Building the Kantorovich potential of four electrons on 11 sites of a honeycomb lattice

A finite lattice model has four electrons, at most one per site. Along two unit vectors at 60°, the sites are A (3,0), B (0,1), C (1,1), D (3,1), E (1,2), F (4,2), G (0,3), H (2,3), J (3,3), K (0,4), L (1,4):

       A
  B C   D
     E     F
    G   H J
     K L

The Coulomb pair energy 60/r is rounded to w = 60, 35, 30, 23, 20, 17, 17, 14, 13 at squared distances r² = 1, 3, 4, 7, 9, 12, 13, 19, 21. The mean occupations are ρ = A 0.4, B 0.2, C 0.2, D 0.4, E 0.6, F 0.4, G 0.2, H 0.4, J 0.4, K 0.4, L 0.4. A plan is a mixture of configurations (lists of occupied sites) with these means, and V is the least mean repulsion of any plan. No quantum state with these occupations has less.

The pair energies are
   B  C  D  E  F  G  H  J  K  L
A 23 35 60 30 23 20 23 20 17 17
B    60 20 35 13 30 17 14 20 17
C       30 60 17 35 23 17 23 20
D          35 35 23 35 30 20 23
E             20 60 35 23 35 30
F                17 35 60 17 23
G                   30 20 60 35
H                      60 35 60
J                         23 35
K                            60

Given any potential u on the sites, call a configuration's repulsion minus its sum of u its net energy. If c is the lowest of the 330 net energies, averaging gives V ≥ c + Σ u_i ρ_i. Start from the Fermi–Amaldi potential, 3/4 of Σ_{j≠i} w_ij ρ_j, rounded: u = A 73, B 66, C 91, D 88, E 86, F 74, G 98, H 101, J 86, K 83, L 90. The lowest is CDGJ, with c = 155 − 91 − 88 − 98 − 86 = −208, so V ≥ −208 + 340.6 = 132.6.

If every lowest configuration has at most k electrons in a set S, but ρ(S) > k, raising u on S by δ gains δ(ρ(S) − k), until a fuller configuration ties. Each step scans many sets for an S with a large gain. It lists the configurations that are lowest, then one that ties with them soonest and its present net energy.
1. S = E has ρ = 0.6 but gets none from CDGJ. AEFL has 1 there, at 143 − 73 − 86 − 74 − 90 = −180, so δ = 28. Now u = (73, 66, 91, 88, 114, 74, 98, 101, 86, 83, 90), c = −208, V ≥ 149.4.
2. S = ABDH has ρ = 1.4 but gets 1 from AEFL, AEJK, AEJL, CDGJ. BDGH has 3 there, at 155 − 66 − 88 − 98 − 101 = −198, so δ = 10/2 = 5. Now u = (78, 71, 91, 93, 114, 74, 98, 106, 86, 83, 90), c = −213, V ≥ 151.4.
3. S = HKL has ρ = 1.2 but gets at most 1 from AEFL, AEJK, AEJL, BDGH, CDGJ. CDHK has 2 there, at 166 − 91 − 93 − 106 − 83 = −207, so δ = 6. Now u = (78, 71, 91, 93, 114, 74, 98, 112, 86, 89, 96), c = −219, V ≥ 152.6.
4. S = DFJ has ρ = 1.2 but gets 1 from AEFL, AEJK, AEJL, BDGH, CDHK. CDJK has 2 there, at 143 − 91 − 93 − 86 − 89 = −216, so δ = 3. Now u = (78, 71, 91, 96, 114, 77, 98, 112, 89, 89, 96), c = −222, V ≥ 153.2.
5. S = FHJ has ρ = 1.2 but gets 1 from AEFL, AEJK, AEJL, BDGH, CDHK, CDJK, DEJK. CFGH has 2 there, at 157 − 91 − 77 − 98 − 112 = −221, so δ = 1. Now u = (78, 71, 91, 96, 114, 78, 98, 113, 90, 89, 96), c = −223, V ≥ 153.4.
6. S = BFHJKL has ρ = 2.2 but gets 2 from AEFL, AEJK, AEJL, BDGH, CDHK, CDJK, CFGH, DEJK. BDHK has 3 there, at 147 − 71 − 96 − 113 − 89 = −222, so δ = 1. Now u = (78, 72, 91, 96, 114, 79, 98, 114, 91, 90, 97), c = −225, V ≥ 153.6.

The lowest configurations can now be mixed into ρ, and such a plan attains the bound:
probability | configuration | repulsion | sum of u
0.2 | AEFL | 30 + 23 + 17 + 20 + 30 + 23 = 143 | 368
0.2 | AEJL | 30 + 20 + 17 + 23 + 30 + 35 = 155 | 380
0.2 | BDHK | 20 + 17 + 20 + 35 + 20 + 35 = 147 | 372
0.2 | CFGH | 17 + 35 + 23 + 17 + 35 + 30 = 157 | 382
0.2 | DEJK | 35 + 30 + 20 + 23 + 35 + 23 = 166 | 391
Hence V = 0.2·143 + 0.2·155 + 0.2·147 + 0.2·157 + 0.2·166 = 153.6, which is 73.2 below the mean field, Σ_{i<j} w_ij ρ_i ρ_j = 226.8. Relative to that 73.2, the gap was 29% initially, 5.7% after step 1, 1.4% after step 3 and 0.27% after step 5.

An error in the potential leaves the bound valid, at this price:
change | a lowest configuration | change in c | change in Σ u_i ρ_i | loss
u_E + 5 | AEFL | −5 | 3 | 2
u_E − 5 | BDGH | 0 | −3 | 3
u_D + 5 | BDGH | −5 | 2 | 3
u_D − 5 | AEFL | 0 | −2 | 2
u_H + 5 | BDGH | −5 | 2 | 3
u_H − 5 | AEFL | 0 | −2 | 2
u_K + 5 | AEJK | −5 | 2 | 3
u_K − 5 | AEFL | 0 | −2 | 2